Two strictly correlated electrons in a spherical harmonic dot

In continuous three-dimensional space, two electrons have the angle-averaged density ρ of oscillator orbitals of unit length. By radial nodes and angular momentum, the occupations are 1 in (0, 0) and 1 in (1, 0). Pairs at distance d repel with w = exp(−d/2)/d. V is the least mean repulsion of any plan, a joint distribution of the two positions with density ρ.

Bounds on the repulsion are rounded outwards (lower ones down, upper ones up). Gaps come from the printed numbers.

The distance is at most r₁ + r₂, with equality on opposite sides of the centre. Its mean is therefore at most ∫rρ ≈ 1·1.128 + 1·1.693 = 2.821, and as w is falling and convex, V ≥ w(∫rρ) ≥ 0.0865. Convexity also makes it best to match small radii with large ones, since swapping partners brings two distances closer together whenever one pair has both larger radii. With N(r) the mean number within r, the optimal plan has N(r₁) = t and N(r₂) = 2 − t, for t uniform in (0, 1). The two radii meet at r = 1.35.

To bound its energy, cut t into K equal slices. Since w is convex, a pair's mean repulsion in a slice is at least w at its mean distance (Jensen), and at most the chord of w there, drawn across all distances that the positions' ranges allow (w at the least, if they are unbounded). For K = 5, with the chords from unrounded radii:
t | inner radius | outer radius | mean distance | repulsion ≥ | ≤
0 to 0.2 | 0 to 0.521 | 2.38 to ∞ | 0.3777 + 2.675 | 0.0711 | 0.1275
0.2 to 0.4 | 0.521 to 0.709 | 2.09 to 2.38 | 0.618 + 2.23 | 0.0845 | 0.0867
0.4 to 0.6 | 0.709 to 0.886 | 1.86 to 2.09 | 0.7971 + 1.975 | 0.0902 | 0.0919
0.6 to 0.8 | 0.886 to 1.09 | 1.62 to 1.86 | 0.9847 + 1.743 | 0.0937 | 0.0959
0.8 to 1 | 1.09 to 1.35 | 1.35 to 1.62 | 1.21607 + 1.48886 | 0.0956 | 0.0987

Averaging over the slices, with the last upper bound standing for V in gap/V:
K | V ≥ | V ≤ | gap/V | time
1 | 0.0865 | 0.3769 | 333% | <0.01 s
2 | 0.0868 | 0.1490 | 71% | <0.01 s
5 | 0.08702 | 0.10014 | 15% | 0.02 s
20 | 0.08716 | 0.08872 | 1.8% | 0.05 s
100 | 0.087183 | 0.087342 | 0.18% | 0.3 s
500 | 0.0871870 | 0.0872054 | 0.021% | 1 s

The dual certificate is the Kantorovich potential u, with u′(r) = w′(r + f), where f is the partner's radius, and u(∞) = 0. Then u(r₁) + u(r₂) − w(d) is greatest on the plan, where it equals 0.2783, so V = ∫ρu − 0.2783. Uncertified values:
r | N(r) | f | w(r + f) | u(r) | u(f)
0.18 | 0.011 | 3.162 | 0.0563 | 0.2724 | 0.0622
0.31 | 0.051 | 2.799 | 0.0680 | 0.2658 | 0.0805
0.46 | 0.146 | 2.491 | 0.0775 | 0.2567 | 0.0991
0.62 | 0.300 | 2.224 | 0.0848 | 0.2457 | 0.1174
0.75 | 0.447 | 2.037 | 0.0891 | 0.2360 | 0.1313
0.89 | 0.604 | 1.855 | 0.0923 | 0.2250 | 0.1456
1 | 0.717 | 1.7236 | 0.0941 | 0.2161 | 0.1562
1.2 | 0.889 | 1.505 | 0.0956 | 0.1996 | 0.1743
1.4 | 1.035 | 1.3017 | 0.0959 | 0.1830 | 0.1912
1.7 | 1.263 | 1.021 | 0.0943 | 0.1581 | 0.2145
2.1 | 1.605 | 0.705 | 0.0877 | 0.1266 | 0.2394
2.5 | 1.858 | 0.455 | 0.0772 | 0.0985 | 0.2570